An entropy bound for a polygonal well

A particle in the plane has H = −∇² + N² (ħ²/2m = 1), where N = max[y − 3x, −2x − y, x, 2x + y, 3y − x]. Enclose its lowest energy E₀.

Bounds are rounded outwards (lower ones down, upper ones up). Percentage gaps come from the rounded numbers as printed.

Cut the polygon N ≤ 1 into triangles from the origin. The polygon's sides are
  y − 3x = 1 from (−1/4, 1/4) to (−2/5, −1/5): area 3/40, |∇N|² = 10
  −2x − y = 1 from (−2/5, −1/5) to (1, −3): area 7/10, |∇N|² = 5
  x = 1 from (1, −3) to (1, −1): area 1, |∇N|² = 1
  2x + y = 1 from (1, −1) to (2/7, 3/7): area 5/14, |∇N|² = 5
  3y − x = 1 from (2/7, 3/7) to (−1/4, 1/4): area 5/56, |∇N|² = 10
So its area is A = 3/40 + 7/10 + 1 + 5/14 + 5/56 = 311/140, and |∇N|² has the mean μ = (3/4 + 7/2 + 1 + 25/14 + 25/28)/(311/140) = 1110/311.

The logarithmic Sobolev inequality and Gibbs's principle give βE₀ ≥ 2 + ln(πβ/Z) for every β > 0, where Z = ∫exp(−βN²) = A/β. The best β makes the right side 2. The logarithmic Sobolev bound is E₀ ≥ 2√(π/A) = 2√(140π/311) = 4√10885·√π/311 > 2.37.

The state exp(−aN²/2) has the energy μa + 1/a. The best width of the trial state gives E₀ ≤ 2√μ = 2√(1110/311) = 2√345210/311 < 3.78.

So 2.37 ≤ E₀ ≤ 3.78, a gap of 37% of the upper bound. A grid gives about 2.92 (uncertified).